Shooting with a truncated series for a sextic-plus-octic potential in three dimensions

(a) A particle in three dimensions has H = −∇² + V with V = r⁸ + r⁶ (ħ²/2m = 1). E₀ is its lowest energy. Enclose E₀ with a few terms of a Taylor series.
(b) E₀ is its lowest energy with angular momentum ℓ = 1. The rest is as in (a).

(a) The ground state has no node, so work among radial states. Here ∇²ψ = ψ″ + 2ψ′/r, with weight r².

Solve (H − E)Pφ = 0 by a series P = Σcₙrⁿ with c₀ = 1, and cut it off, leaving (H − E)Pφ = Rφ. If P > 0 and R ≥ 0, Barta's inequality gives E₀ ≥ E. If R ≤ 0 up to a first zero of P, then Pφ cut off there is a trial state, and E₀ ≤ E.

With E = 4 and φ = e^(−7r²/4), n(n + 1)cₙ = (7n − 15/2)cₙ₋₂ − (49/4)cₙ₋₄ + cₙ₋₈ + cₙ₋₁₀. So c₂ = (13/2)/6 = 13/12 and c₄ = (533/24 − 49/4)/20 = 239/480. Stopping there,
  P = 239r⁴/480 + 13r²/12 + 1 > 0
  R = 239r¹²/480 + 253r¹⁰/160 + 25r⁸/12 − 9791r⁶/1920 + 3751r⁴/960 = r⁴(r² − 1)²(239r⁴/480 + 1237r²/480 + 3751/960) + 2719r⁸/960 + 53r⁶/384 ≥ 0
so E₀ ≥ 4.

With E = 6 and φ = e^(−3r²/2), n(n + 1)cₙ = (6n − 9)cₙ₋₂ − 9cₙ₋₄ + cₙ₋₈ + cₙ₋₁₀. So c₂ = 3/6 = 1/2, c₄ = (15/2 − 9)/20 = −3/40 and c₆ = (−81/40 − 9/2)/42 = −87/560. Stopping there,
  P(2) = 1 + 2 − 6/5 − 348/35 < 0
  −R = 87r¹⁴/560 + 129r¹²/560 − 17r¹⁰/40 − 1623r⁸/560 + 491r⁶/112 = r⁶(r² − 5/3)²(87r⁴/560 + 419r²/560 + 121/80) + r¹⁰/8 + 41r⁸/630 + 23r⁶/126 ≥ 0 up to r = 2
so E₀ ≤ 6.

So 4.00 ≤ E₀ ≤ 6.00, a gap of 37% of the zero-point energy. Numerically (uncertified) E₀ ≈ 5.348. On the same scale the lower bound misses it by 25%, and the upper by 12%.

(b) Writing ψ = rYf(r), with Y a spherical harmonic, makes f a radial function in 5 dimensions, with ∇²f = f″ + 4f′/r and weight r⁴.

With E = 9 and φ = e^(−2r²), n(n + 3)cₙ = (8n − 5)cₙ₋₂ − 16cₙ₋₄ + cₙ₋₈ + cₙ₋₁₀. So c₂ = 11/10 and c₄ = (297/10 − 16)/28 = 137/280. Stopping there,
  P = 137r⁴/280 + 11r²/10 + 1 > 0
  R = 137r¹²/280 + 89r¹⁰/56 + 21r⁸/10 − 239r⁶/35 + 963r⁴/280 = r⁴(r² − 2/3)²(137r⁴/280 + 269r²/120 + 201/70) + 2r⁴(r² − 1)² + r⁶/270 + 137r⁴/840 ≥ 0
so E₀ ≥ 9.

With E = 12 and φ = e^(−7r²/4), n(n + 3)cₙ = (7n − 17/2)cₙ₋₂ − (49/4)cₙ₋₄ + cₙ₋₈ + cₙ₋₁₀. So c₂ = (11/2)/10 = 11/20, c₄ = (429/40 − 49/4)/28 = −61/1120 and c₆ = (−4087/2240 − 539/80)/54 = −2131/13440. Stopping there,
  P(2) = 1 + 11/5 − 61/70 − 2131/210 < 0
  −R = 2131r¹⁴/13440 + 409r¹²/1920 − 111r¹⁰/224 − 26821r⁸/7680 + 157631r⁶/26880 = r⁶(r² − 2)²(2131r⁴/13440 + 11387r²/13440 + 871/3360) + 2r⁶(r² − 3/2)² + 239r⁸/1536 + 419r⁶/1280 ≥ 0 up to r = 2
so E₀ ≤ 12.

So 9.0 ≤ E₀ ≤ 12.0, a gap of 28% of the height above the bottom of the well. Numerically (uncertified) E₀ ≈ 10.56. On the same scale the lower bound misses it by 15%, and the upper by 14%.